Choosing N-representability conditions beyond P, Q and G: 8 electrons in 7 orbitals of the molecule CC=C=S

The molecule C₃H₄S (SMILES CC=C=S, with its heavy atoms numbered from the left). Its heavy atoms lie in the xy plane. Bond lengths in Å: C2–C3 1.30; C3–S 1.56. We keep 8 electrons in 7 delocalized RHF/6-31G orbitals, named by their main parts, and freeze the other 30. Filled in the mean field: 1 = σ(C3–S), 2 = πz(C2–C3) + pz(S), 3 = π(C3–S), 4 = πz(C2–C3) − pz(S). Empty: 5 = π*(C3–S), 6 = πz*(C2–C3), 7 = σ*(C3–S).

H = Σ h_pq E_pq + ½ Σ (pq|rs)(E_pq E_rs − δ_qr E_ps), where E_pq = a_p†a_q + b_p†b_q, and a and b annihilate up and down electrons. Our bounds are for this finite model, defined by these rounded integrals, with h_pq = h_qp, (pq|rs) = (qp|rs) = (rs|pq) and all others zero. Repulsion integrals under 8 were replaced by their mean field. All energies are in millihartree.
h11 = −3984, h22 = −2938, h33 = −2964, h44 = −2536, h55 = −2847, h66 = −2426, h77 = −2770, h17 = −154, h24 = 138, h26 = 376, h35 = −153, h46 = 295
(11|11) = 685, (11|22) = 430, (11|33) = 445, (11|44) = 348, (11|55) = 481, (11|66) = 405, (11|77) = 571, (22|22) = 388, (22|33) = 338, (22|44) = 333, (22|55) = 388, (22|66) = 398, (22|77) = 392, (33|33) = 408, (33|44) = 318, (33|55) = 395, (33|66) = 304, (33|77) = 421, (44|44) = 341, (44|55) = 322, (44|66) = 334, (44|77) = 345, (55|55) = 482, (55|66) = 397, (55|77) = 445, (66|66) = 478, (66|77) = 364, (77|77) = 534
(12|12) = 43, (13|13) = 49, (14|14) = 11, (15|15) = 32, (16|16) = 28, (17|17) = 124, (23|23) = 12, (24|24) = 104, (25|25) = 12, (26|26) = 90, (27|27) = 19, (34|34) = 11, (35|35) = 110, (37|37) = 24, (45|45) = 8, (46|46) = 82, (47|47) = 17, (56|56) = 14, (57|57) = 34, (67|67) = 22
(11|17) = 75, (11|24) = −28, (11|26) = −107, (11|35) = 57, (11|46) = −68, (22|17) = 48, (22|24) = 23, (22|26) = −56, (22|35) = 49, (22|46) = −17, (33|24) = −49, (33|26) = −42, (33|35) = −17, (33|46) = −58, (44|17) = −13, (44|24) = −17, (44|26) = 9, (44|35) = −10, (44|46) = −9, (55|17) = 77, (55|24) = 16, (55|26) = −82, (55|35) = 77, (55|46) = −40, (66|17) = 87, (66|24) = 91, (66|26) = −40, (66|35) = 88, (66|46) = 43, (77|17) = 38, (77|24) = −46, (77|26) = −78, (77|35) = 18, (77|46) = −75
(12|14) = −9, (12|16) = −27, (12|47) = 20, (12|67) = −27, (13|15) = 22, (13|57) = 36, (14|27) = 11, (14|47) = −10, (15|37) = 18, (15|57) = 23, (16|27) = −16, (16|67) = 22, (17|24) = 62, (17|26) = −60, (17|35) = 89, (17|46) = 9, (23|45) = 8, (23|56) = −10, (24|35) = 70, (24|46) = 67, (25|36) = −8, (25|56) = −8, (26|35) = −49, (26|46) = 49, (27|67) = −10, (35|46) = 21, (47|67) = −12

How cheaply can we bound the energy E of the lowest singlet to within 2? The variational 2-RDM (two-electron reduced density matrix) lower bound, or bootstrap, is a semidefinite program. Its unknowns are the one- and two-body moments (expectation values), and it minimizes ⟨H⟩ under conditions that the true state meets. The moments that it finds, the minimizer, need not be those of any state. They can be taken real, and averaged over spin rotations and the changes of orbitals' signs that leave H unchanged. We start with the sum rules ⟨N⟩ = 8, ⟨E_pq N⟩ = 8⟨E_pq⟩ and ⟨S²⟩ = 0, and with ⟨O†O⟩ ≥ 0 for every O that removes two electrons (the P condition), adds two (Q) or moves one (G). At each step we try further conditions, going on to larger ones, up to a limit, if none gains much. We shortlist them by their results, and from that list keep the cheapest that meets the target, or else the cheapest that gains at least three quarters as much as the best.

For orbital 1, say, α1 = a1†a1, β1 = b1†b1, α1′ = 1 − α1, n1 = E11, m1 = 2 − n1, S1 is its spin, and z1, s1 and d1 project on zero, single and double occupation. A configuration lists the number of electrons in each orbital. The upper bound comes from a truncated configuration-interaction (CI) trial state, here multireference CISD (up to two electrons moved from 2222000, 2202200 or 2220020), at −14710.67. Its main configurations, with their weights rounded down, are 2222000 92.5%, 2202200 1.8%, 2220020 1.3%, 2121020 0.99%, 1212101 0.76%, 2022020 0.62%. We build several such states with the help of full CI, which is affordable here, and pick one with a small error. Full CI also guides the search, by showing how much is left to gain. Numbers are computed in floating point unless they are called proved. Proved bounds are rounded outwards. Unproved energies and gains can be off by 1 in their last digit, as we round them so that they add up. Working uses the printed numbers, an expectation value given without working uses the unrounded moments, and a 0 may be a small number rounded.

Step 1. P, Q and G give −14718.78, which leaves a gap of 8.11. We show a few of the moments, rounded, in units of 10⁻⁴. We mostly pick ones that differ a lot from the trial state's, or that a test below depends on.
moment | meaning | trial state | minimizer
d6 | πz*(C2–C3) doubly occupied | 309 | 354
m2n6 | holes in orbital 2 times electrons in πz*(C2–C3) | 548 | 750
m4n5 | holes in orbital 4 times electrons in π*(C3–S) | 40 | 342
m4n6 | holes in orbital 4 times electrons in πz*(C2–C3) | 787 | 948
n5n6 | electrons in π*(C3–S) times electrons in πz*(C2–C3) | 110 | 470
S1·S6 | spin correlation of σ(C3–S) and πz*(C2–C3) | 7 | 29
E61E72 | electrons from σ(C3–S) to πz*(C2–C3) and from orbital 2 to σ*(C3–S) | −30 | 293
Against the trial state, the minimizer changes the terms of H that move no electrons by +14.5. Among the others, it saves most on moving two electrons from σ(C3–S) and orbital 2 to πz*(C2–C3) and σ*(C3–S) (−3.6), then two electrons from σ(C3–S) and π(C3–S) to π*(C3–S) and σ*(C3–S) (−2.7), then two electrons from orbital 2 and π(C3–S) to π*(C3–S) and πz*(C2–C3) (−2.3).
With K = n5 + n6 + n7 electrons excited, ⟨K(K − 1)⟩/⟨K⟩ would be 1 for double excitations alone. It is 1.05 in the trial state and 1.69 in the minimizer, whose excitations come in larger bunches.

To find the numbered tests, we scan thousands of simple inequalities at the minimizer, and pick a few that it breaks, favouring short ones with a large estimated gain.

(1) The spin of σ(C3–S) can couple to πz*(C2–C3) only while that holds one electron, and S1·S6 is −¾ in a singlet and ¼ in a triplet. So S1·S6 ≤ ¼ s6.
⟨¼ s6 − S1·S6⟩ = ¼(48) − 29 = −17, which is impossible. The trial state gives 20.1. Mixing in 17/37.1 ≈ 46% of the trial state would repair it, so alone it can close at most that much of the gap.

(2) X = α2′ + α4′ − α6 takes integer values, so X(X − 1) ≥ 0.
⟨½X(X − 1)⟩ = ⟨α6 + α2′α4′ − α2′α6 − α4′α6⟩ = 378 + 46 − 198 − 243 = −17, which is impossible. The trial state gives 6.8. So alone it can close at most 17/23.8 ≈ 71% of the gap.

Erdahl's T1 condition is ⟨O†O + OO†⟩ ≥ 0 for any sum O of products of three annihilators. The three-body terms cancel. T2 is like T1, but for products of a creator followed by two annihilators. Braces limit O to some orbitals. Three sets in braces give the orbitals for each of O's three factors. Doublet or quartet limits O to that spin. We can ask that a few orbitals have a positive reduced density matrix, with only the electron numbers and spins that the other orbitals can complete. Its higher moments are new unknowns, shared with any other condition on those orbitals.
A condition's cost is its number of Lagrange multipliers: one for an equation or inequality, and r(r + 1)/2 for each spin block with r rows, which makes 3724 for P, Q and G. Its least eigenvalue is that of its matrix at the current minimizer, in the moments' units, with a row for each distinct product of operators. Its gain is the rise in the bound when we add it and solve again. A density matrix has a row for each allowed state. Higher moments are chosen to make the least eigenvalue as large as possible, even where kept conditions share them.
To search for good orbitals for a type of condition, we estimate the gains of many choices, solve with up to three of the most promising, and list the best. Other candidates may just take the orbitals of a numbered test. In all we solve with 17 conditions, and list 9.
condition | cost | least eigenvalue | gain
(1) alone | 1 | – | 0.09
(2) alone | 1 | – | 0.30
density matrix of {1,6} | 15 | −8.5 | 0.09
(2) for every choice of orbitals | 35 | – | 0.32
T1 on {2,4,6} | 37 | −36 | 0.40
density matrix of {2,4,6} | 105 | −5.4 | 0.83
T1 on {2,4}{2,6}{3,4,5,6} | 281 | −81 | 1.48
quartet T2 on {2,4,5,6} | 300 | −44 | 0.54
density matrices of all pairs | 315 | −8.5 | 0.11
We keep T1 on {2,4}{2,6}{3,4,5,6}, and the gap falls to 6.63.

Step 2.
moment | meaning | trial state | minimizer
n5 | electrons in π*(C3–S) | 583 | 711
m1n6 | holes in σ(C3–S) times electrons in πz*(C2–C3) | 39 | 176
n5n6 | electrons in π*(C3–S) times electrons in πz*(C2–C3) | 110 | 333
E41² | a pair from σ(C3–S) to orbital 4 | 38 | 128
E61E72 | electrons from σ(C3–S) to πz*(C2–C3) and from orbital 2 to σ*(C3–S) | −30 | 280
⟨K(K − 1)⟩/⟨K⟩ is 1.52, against 1.05 in the trial state.

(3) This tests the amplitude for moving a pair from σ(C3–S) to orbital 4 with the T2 operators u = a4†a1a7, v = b1†b4a7 and w = b4†a1b7, writing (u,v) for ⟨u†v + vu†⟩.
(u,u) = ⟨α1α4′α7 + α1′α4α7′⟩ = ⟨α1′ − α1′α4′ − α1′α7 + α4′α7⟩ = 107 − 22 − 100 + 13 = −2, which is already impossible
(v,v) = ⟨β1′β4α7 + β1β4′α7′⟩ = ⟨β4′ − β1′β4′ + β1′α7 − β4′α7⟩ = 234 − 22 + 52 − 20 = 244
(w,w) = ⟨α1β4′β7 + α1′β4β7′⟩ = ⟨α1′ − α1′β4′ − α1′β7 + β4′β7⟩ = 107 − 18 − 52 + 13 = 50
(u,v) = ⟨a4†b4†b1a1⟩ = 64
(u,w) = ⟨a4†b7†b4a7⟩ = −7
(v,w) = 0
For O = 8u − 2v + w, (O,O) = 64(−2) + 4(244) + 50 − 32(64) + 16(−7) − 4(0) = −1262, which is impossible. The trial state gives 1103.

(4) This tests the amplitude for moving two electrons from σ(C3–S) and πz*(C2–C3) to orbital 4 and σ*(C3–S) with the T1 operators u = a1b6a7, v = b1a6a7 and w = a4a7b7.
(u,u) = ⟨α1β6α7 + α1′β6′α7′⟩ = ⟨α1′ − α1′β6 − α1′α7 + β6α7⟩ = 107 − 53 − 100 + 38 = −8, which is already impossible
(v,v) = ⟨β1α6α7 + β1′α6′α7′⟩ = ⟨β1′ − β1′α6 − β1′α7 + α6α7⟩ = 107 − 53 − 52 + 23 = 25
(w,w) = ⟨α4α7β7 + α4′α7′β7′⟩ = ⟨α4′ − α4′α7 − α4′β7 + α7β7⟩ = 234 − 13 − 20 + 48 = 249
(u,v) = ⟨−a1†b6†b1a6⟩ = 19
(u,w) = ⟨−a4†b7†b6a1⟩ = −29
(v,w) = ⟨a4†b7†b1a6⟩ = 21
For O = 5u − 2v + w, (O,O) = 25(−8) + 4(25) + 249 − 20(19) + 10(−29) − 4(21) = −605, which is impossible. The trial state gives 384. So alone it can close at most 605/989 ≈ 61% of the gap.

T2′ extends T2 by letting each of its two squares add its own single annihilators, on any of the same orbitals, to O.
We solve with 32 conditions, and list 12. From a long list like this one we also drop some at random, but never the best of all.
condition | cost | least eigenvalue | gain
(4) alone | 1 | – | 0.08
T1 on {7}{1,4}{6,7} | 24 | −23 | 0.09
quartet T2 on {1,5,7} | 45 | −18 | 0.14
T2 on {1,4}†{7}{1,4} | 46 | −24 | 0.16
density matrix of {1,4,7} | 105 | −1.8 | 0.25
density matrix of {2,4,6} | 105 | −0.95 | 0.09
T1 on {1,3,5,7} | 220 | −29 | 0.30
T2′ on {1,4,7} | 606 | −25 | 0.19
quartet T2 on {1,2,3,7}†{1,3,5,7}{2,3,5,7} | 820 | −16 | 0.57
T1 on {1,2,4,6,7} | 875 | −31 | 0.85
density matrices of {1,3,5,7} and {1,4,6,7} | 1804 | −1.0 | 1.54
T2′ on {1,2,4,6}†{6,7}{1,2,4} | 2011 | −32 | 0.67
The last addition has cut the gain of the density matrix of {2,4,6} from 0.83 to 0.09. We keep the density matrices of {1,3,5,7} and {1,4,6,7}, and the gap falls to 5.09.

Step 3.
moment | meaning | trial state | minimizer
d6 | πz*(C2–C3) doubly occupied | 309 | 341
z3 | π(C3–S) empty | 201 | 218
m2n5 | holes in orbital 2 times electrons in π*(C3–S) | 77 | 197
n5n6 | electrons in π*(C3–S) times electrons in πz*(C2–C3) | 110 | 262
E61E72 | electrons from σ(C3–S) to πz*(C2–C3) and from orbital 2 to σ*(C3–S) | −30 | 216
⟨K(K − 1)⟩/⟨K⟩ is 1.33, against 1.05 in the trial state.

(5) This tests the amplitude for moving two electrons from orbital 4 and π*(C3–S) to π(C3–S) and πz*(C2–C3) with the T2 operators u = b3†a3a5, v = b6†a5a6, w = b7†a5a7 and x = b4†a3a6.
(u,u) = ⟨α3β3′α5 + α3′β3α5′⟩ = ⟨α3′ − α3′β3′ − α3′α5 + β3′α5⟩ = 318 − 218 − 308 + 228 = 20
(v,v) = ⟨α5α6β6′ + α5′α6′β6⟩ = ⟨β6 + α5α6 − α5β6 − α6β6⟩ = 396 + 58 − 73 − 341 = 40
(w,w) = ⟨α5α7β7′ + α5′α7′β7⟩ = ⟨β7 + α5α7 − α5β7 − α7β7⟩ = 110 + 22 − 51 − 46 = 35
(x,x) = ⟨α3β4′α6 + α3′β4α6′⟩ = ⟨α3′ − α3′β4′ − α3′α6 + β4′α6⟩ = 318 − 23 − 44 + 214 = 465
(u,v) = ⟨a3†b6†b3a6⟩ = −12
(u,w) = ⟨a3†b7†b3a7⟩ = −17
(u,x) = ⟨−a6†b3†b4a5⟩ = −42
(v,w) = ⟨−a6†b7†b6a7⟩ = −19
(v,x) = ⟨−a3†b6†b4a5⟩ = −72
(w,x) = 0
For O = 4u + 3v + 3w + x, (O,O) = 16(20) + 9(40) + 9(35) + 465 + 24(−12) + 24(−17) + 8(−42) + 18(−19) + 6(−72) + 6(0) = −346, which is impossible. The trial state gives 254.

We solve with 21 conditions, and list 11.
condition | cost | least eigenvalue | gain
(5) with any coefficients | 10 | −10 | 0.10
density matrices of all pairs | 315 | 0.42 | 0.00
density matrices of {1,2,6}, {1,2,7}, {2,4,6} and {3,6,7} | 420 | −0.97 | 0.31
T1 on {1,2,4,6,7} | 875 | −16 | 0.45
T2 on {3,4,6,7}†{5,6}{3,6,7} | 1200 | −10 | 0.10
T1 on {2,4,6}{1,2,3,6,7}{1,3,4,6,7} | 2143 | −14 | 0.51
T1 on {1,2,3,4,6,7} | 2695 | −17 | 0.57
T2′ on {2,3,5,6} | 2928 | −24 | 0.22
T2′ on {1,2,4,6,7}†{1,2,6,7}{1,2,6,7} | 4560 | −22 | 0.46
all of T1 | 6958 | −26 | 1.45
T2 on {1,2,4,6,7}†{1,2,4,6}{2,4,6,7} | 7945 | −27 | 0.96
We keep all of T1, and the gap falls to 3.64.

Step 4.
moment | meaning | trial state | minimizer
m4 | holes in orbital 4 | 409 | 476
n5 | electrons in π*(C3–S) | 583 | 657
n6 | electrons in πz*(C2–C3) | 724 | 791
E71E53 | electrons from σ(C3–S) to σ*(C3–S) and from π(C3–S) to π*(C3–S) | −1581 | −1720
E71E62 | electrons from σ(C3–S) to σ*(C3–S) and from orbital 2 to πz*(C2–C3) | 904 | 1020
Against the trial state, the minimizer changes the terms of H that move no electrons by +8.7. Among the others, it saves most on moving two electrons from σ(C3–S) and π(C3–S) to π*(C3–S) and σ*(C3–S) (−2.5), then two electrons from σ(C3–S) and orbital 2 to πz*(C2–C3) and σ*(C3–S) (−1.6), then a pair from orbital 2 to πz*(C2–C3) (−1.2).

We solve with 6 conditions, and list 5.
condition | cost | least eigenvalue | gain
density matrices of {1,2,3}, {1,2,4}, {1,2,5} and {2,4,6} | 420 | −0.19 | 0.02
density matrix of {2,4,5,6} | 902 | −0.14 | 0.08
T2 on {1,2,4,6,7}†{1,2,4,6}{2,4,6,7} | 7945 | −7.5 | 0.15
quartet T2 | 10878 | −9.6 | 0.48
all of T2′ | 74781 | −26 | 1.93
We keep all of T2′, and the gap falls to 1.71.

These four additions cost 83824, and meet the target. Leaving out each addition in turn would lose 0.00, 0.00, 0.00 and 1.93. So all of T1, the costliest that the target can spare, could now be dropped, which would save 6958 and leave a gap of 1.71. For comparison, P, Q and G would leave 4.04 with all of T1 at a cost of 6958.

For the conditions that we kept, the Lagrange multipliers write H as a constant plus terms with nonnegative expectation values (a sum-of-squares certificate, too long to print). Rounding them and the trial state, checking in exact arithmetic and rounding the result outwards proves −14712.39 ≤ E ≤ −14710.67.
Evaluating the certificate in the trial state shows where the remaining gap is, rounded so as to add up: 0.08 in Q, 0.33 in G, 0.01 in all of T1 and 1.29 in all of T2′. The other conditions have under 0.01 each. Full CI gives −14712.15, so 1.48 of the gap is the trial state's own error.